A strict-correlation bound on the ground state of five electrons hopping on 7 sites of a face-centred cubic lattice

A finite lattice model has five spin-½ electrons, at most two per site. With coordinates in units of 1/√2, the sites are A (1,0,0), B (0,1,0), C (0,0,1), D (2,0,1), E (1,1,1), F (0,1,2), G (1,2,2). The Coulomb pair energy 36/r is rounded to w = 36, 25, 21, 18 at squared distances r² = 1, 2, 3, 4. A pair on one site has w = 50. A trap 11r² around E gives the rounded site energies v = A 11, B 11, C 11, D 11, E 0, F 11, G 11. With n_i counting the particles on site i, the Hamiltonian is Ĥ = T + Σ v_i n_i + W, where W is the total repulsion and T hops with amplitude −t = −5 along the bonds AB, AC, AD, AE, BC, BE, CE, CF, DE, EF, EG, FG. E₀ is its lowest eigenvalue.

Bounds are rounded outwards (lower ones down, upper ones up). Gaps come from the printed numbers.

The pair energies are
   A  B  C  D  E  F  G
A 50 36 36 36 36 21 18
B    50 36 21 36 25 21
C       50 25 36 36 21
D          50 36 21 21
E             50 36 36
F                50 36
G                   50

Upper bounds. Without hopping, the best configuration (list of occupied sites) is ABDFG, with repulsion 36 + 36 + 21 + 18 + 21 + 25 + 21 + 21 + 21 + 36 = 256 and site energy 55, so E₀ ≤ 311. A trial vector from diagonalizing 735 states of least |S_z| gives E₀ ≤ 281.89, with ⟨n⟩ = A 0.54, B 0.94, C 0.39, D 1.03, E 0.18, F 0.66, G 1.25 (rounding makes them total 4.99). Gaps are relative to the 29.11 that hopping gains.

Lower bounds. For any potential u, Ĥ = (T + Σ (v_i + u_i) n_i) + (W − Σ u_i n_i). The first part describes free fermions, and is at least the sum of its lowest filled levels, which are rounded down here. The second is classical, and is at least its minimum over the 266 configurations.
1. Take u = 0. The filled levels sum to −2·12.13 + 2·4.97 + 8.14 = −6.18. The classical minimum is 256, at ABDFG. So E₀ ≥ 249.82 (gap 110%).
2. Take u = −v, which leaves bare hopping. The filled levels sum to −2·18.88 − 2·5.81 − 2.11 = −51.49. The classical minimum is 256 + 55 = 311, at ABDFG. So E₀ ≥ 259.51 (gap 77%).
3. Take the mean field of the trial occupations, Σ_{j≠i} w_ij ⟨n_j⟩ + 25⟨n_i⟩, rounded and shifted: u = (20, 7, 24, 0, 57, 17, 0). The filled levels sum to 2·7.00 + 2·9.63 + 14.37 = 47.63. The classical minimum is 341 − 158 = 183, at ACEEG. So E₀ ≥ 230.63 (gap 176%).
4. Maximize over u, which is Kohn–Sham theory with the strictly correlated functional, and round: u = (4, 0, 10, 1, 35, 8, 4). The filled levels sum to −2·0.15 + 2·10.22 + 10.95 = 31.09. The classical minimum is 256 − 17 = 239, at ABDFG (tied with BCDEG and BCDGG). So E₀ ≥ 270.09 (gap 41%).

Before u is rounded, mixtures of the free ground states and of the classical minima share one density, A 0.67, B 1.00, C 0.33, D 1.00, E 0.23, F 0.67, G 1.10 (uncertified). The determinant of the filled levels is itself a trial state, with energy at most 289.3. The gap of 11.80 has two sources: the trial vector lies 3.68 above step 4's sum of levels and 8.12 above its classical minimum. Eight of the vector's likeliest configurations are
configuration | repulsion W | Σu | W − Σu above its minimum | probability
ABDFG | 256 | 17 | 0 | 0.193
BCDFG | 263 | 23 | 1 | 0.095
BCDGG | 258 | 19 | 0 | 0.082
ABDGG | 263 | 13 | 11 | 0.078
BBDFG | 262 | 13 | 10 | 0.074
ACDFG | 271 | 27 | 5 | 0.043
BDDFG | 258 | 14 | 5 | 0.037
BDEFG | 289 | 48 | 2 | 0.036

Changing the hopping, with u optimized anew and each gap relative to that hopping's gain:
t | E₀ ≥, with u = 0 | E₀ ≥, best u | E₀ ≤ | gap
1 | 283.0 | 304.52 | 309.10 | 241%
2 | 276.3 | 296.66 | 304.22 | 112%
5 | 249.8 | 270.09 | 281.89 | 41%
8 | 220.0 | 241.88 | 255.27 | 24%
20 | 97.5 | 123.06 | 138.29 | 8.8%
80 | −519.9 | −490.65 | −474.50 | 2.1%